A moment bootstrap for the infinite-U Hubbard model on the square lattice with diagonal bonds at n = 3/5

Spin-½ electrons move on an infinite two-dimensional lattice, and the operators c are projected so that no site is doubly occupied. The bond vectors, in the lattice basis, are of two types:
  α (sides): (1,0), (0,1), with t = 1
  β (diagonals): (1,1), (1,−1), with t = −0.2
Each site has eight bonds.

  H = −Σ_bonds t T_ij,

with T_ij = Σ_σ (c†_iσ c_jσ + h.c.) and n_i = n_i↑ + n_i↓. There are n = 3/5 electrons per site, and e is the ground-state energy per site. Which families of operators raise the lower bound on e most?

Bounds on e are rounded outwards (lower ones down, upper ones up), and a tiny safety margin can shift even round values. Gaps and percentages come from the rounded bounds.

For any operators O_a, the matrix ⟨O_a† O_b⟩ is positive semidefinite. The expectation values (moments) of a ground state averaged over the symmetries of H obey this. So the least energy of all symmetric moments that do, and that have the given density, is a lower bound, which a sum of squares certifies. Sites are named by position, so 10 is the site at (1,0). The equation of motion
  [c↑(11), H] = 0.2 [c↑(00) + c↑(02) + c↑(20) + c↑(22)] − [c↑(01) + c↑(10) + c↑(12) + c↑(21)] − 0.1 n(11) [c↑(00) + c↑(02) + c↑(20) + c↑(22)] + 0.2(S(11)·σ [c(00) + c(02) + c(20) + c(22)])↑ + 0.5 n(11) [c↑(01) + c↑(10) + c↑(12) + c↑(21)] − (S(11)·σ [c(01) + c(10) + c(12) + c(21)])↑
suggests which O to try, with S_i the spin at i and σ the Pauli matrices.

Positive density matrices on single bonds, kept throughout, give e ≥ −1.9201. At that optimum the amplitudes g = ⟨c†_i↑ c_j↑⟩ around a site have Σg² = 8 × 0.200² ≈ 0.320, above Pauli's limit ⟨n↑⟩(1 − ⟨n↑⟩) = 0.300 × 0.700 ≈ 0.210. Operators are taken from windows: those of radius 0 to 3, counted in bonds, around the sites 00 01 02 10 11 12 hold 6, 20, 42 and 72 sites. Taking as O every c_i and c†_i in the largest window gives −1.1001. That optimum has Σg² = 4 × 0.1396² + 4 × 0.0105² ≈ 0.078. The site is empty, spin up or spin down with probabilities 0.400, 0.300 and 0.300, and Cauchy–Schwarz limits Σg² to 0.400 × 0.300 ≈ 0.120. With windows of radius 0, 1, 2 and 3 this bound is −1.3201, −1.1379, −1.1102 and −1.1001.

Upper bounds come from trial states. Uncorrelated sites, filled at random, have energy 0. A Fermi sea with one fixed spin direction on each site (a net spin of 0.30 per site) gives e ≤ −0.8404. Separate strips holding 13/16 of the bonds, in matrix-product states of bond dimension 50, give e ≤ −0.7776. A gap is the distance from a lower bound to −0.8404, relative to the energy 0.8404 gained over the uncorrelated sites.

Each round now tries every remaining family and keeps the best. One-site operators fill the window of radius 1, and the others that of radius 0, which has 11 bonds. Here a pair i, j is a bond; a triple i, j, k is any three connected sites; l is two bonds from i; ñ_i = n_i − 2/3. Adjoints and all spin components are included. The 5-site ρ is the density matrix of the sites 00 01 02 10 11. Trials above a size limit were skipped. Each entry is the rise of the rounded lower bound, in percent of the distance 0.2597 from −1.1001 to the upper bound, and 0 stands for anything under 0.05.
family | new moments at first | round 1 | round 2 | round 3 | round 4
{n_i, S_i, c†_i c_j} | 90 | 13.1 | 3.2 | 1.8 | 0.1
c_i c_j | 25 | 0 | 2.6 | 1.1 | 0
ñ_i c_j | 130 | 15.0 | 5.7 | 3.9 | kept
S_i c_j | 153 | 36.5 | kept | kept | kept
S_i S_j | 23 | 0 | 0 | 0 | 0
c†_i c_j c_k | 1172 | 9.6 | 7.0 | kept | kept
ñ_i ñ_j c_k | 557 | 0 | 4.1 | not tried | not tried
c_i c_j c_k | 225 | 0 | 1.2 | 1.8 | 0
c_i c_l | 10 | 0 | 0 | 0 | 0
S_i c_l | 120 | 0 | 0.9 | 0.7 | not tried
5-site ρ | 452 | 18.2 | 4.9 | 2.4 | not tried
Once S_i c_j is in, the gain from ñ_i ñ_j c_k grows from 0% to 4.1%. Once S_i c_j is in, the gain from c_i c_j grows from 0% to 2.6%. Most of what 5-site ρ offered in round 1 is also supplied by S_i c_j. Most of what {n_i, S_i, c†_i c_j} offered in round 1 is also supplied by S_i c_j.

In the ladder each row adds to those above it. The last columns are some uncertified means at one optimum. Sums and limits use their unrounded values.
added | moments | largest matrix | seconds for this solve alone | lower bound | gap | T_ij on α | T_ij on β | S_i·S_j on α | S_i·S_j on β | Σg² | its Cauchy–Schwarz limit
bonds only | 7 | 2 | <0.1 | −1.9201 | 128% | 0.800 | −0.800 | −0.039 | −0.058 | 0.320 | 0.120
c_i | 48 | 72 | 0.1 | −1.1001 | 31% | 0.558 | 0.042 | −0.064 | −0.097 | 0.078 | 0.120
S_i c_j | 201 | 94 | 0.4 | −1.0054 | 20% | 0.505 | 0.011 | 0.014 | −0.035 | 0.064 | 0.120
c†_i c_j c_k | 1351 | 190 | 12 | −0.9873 | 17% | 0.496 | 0.012 | 0.008 | −0.027 | 0.062 | 0.120
ñ_i c_j | 1474 | 212 | 13 | −0.9772 | 16% | 0.490 | 0.007 | 0.005 | −0.027 | 0.060 | 0.120
{n_i, S_i, c†_i c_j} | 1514 | 212 | 13 | −0.9769 | 16% | 0.489 | 0.005 | 0.006 | −0.025 | 0.060 | 0.120

From the bound −0.9769 after round 4, leaving out c_i costs 0.0511; S_i c_j costs 0.0204; c†_i c_j c_k costs 0.0136; ñ_i c_j costs 0.0058; {n_i, S_i, c†_i c_j} costs 0.0003.

The gap 0.1365 of the best bound splits among the terms of H by the difference of their uncertified means:
term | coefficient per site | mean in the bound | in the best trial state | part of the gap
T_ij on α bonds | −2 | 0.4895 | 0.3942 | 0.191
T_ij on β bonds | 0.4 | 0.0053 | −0.1304 | −0.054

Result: −0.9769 ≤ e ≤ −0.8404, a gap of 16%.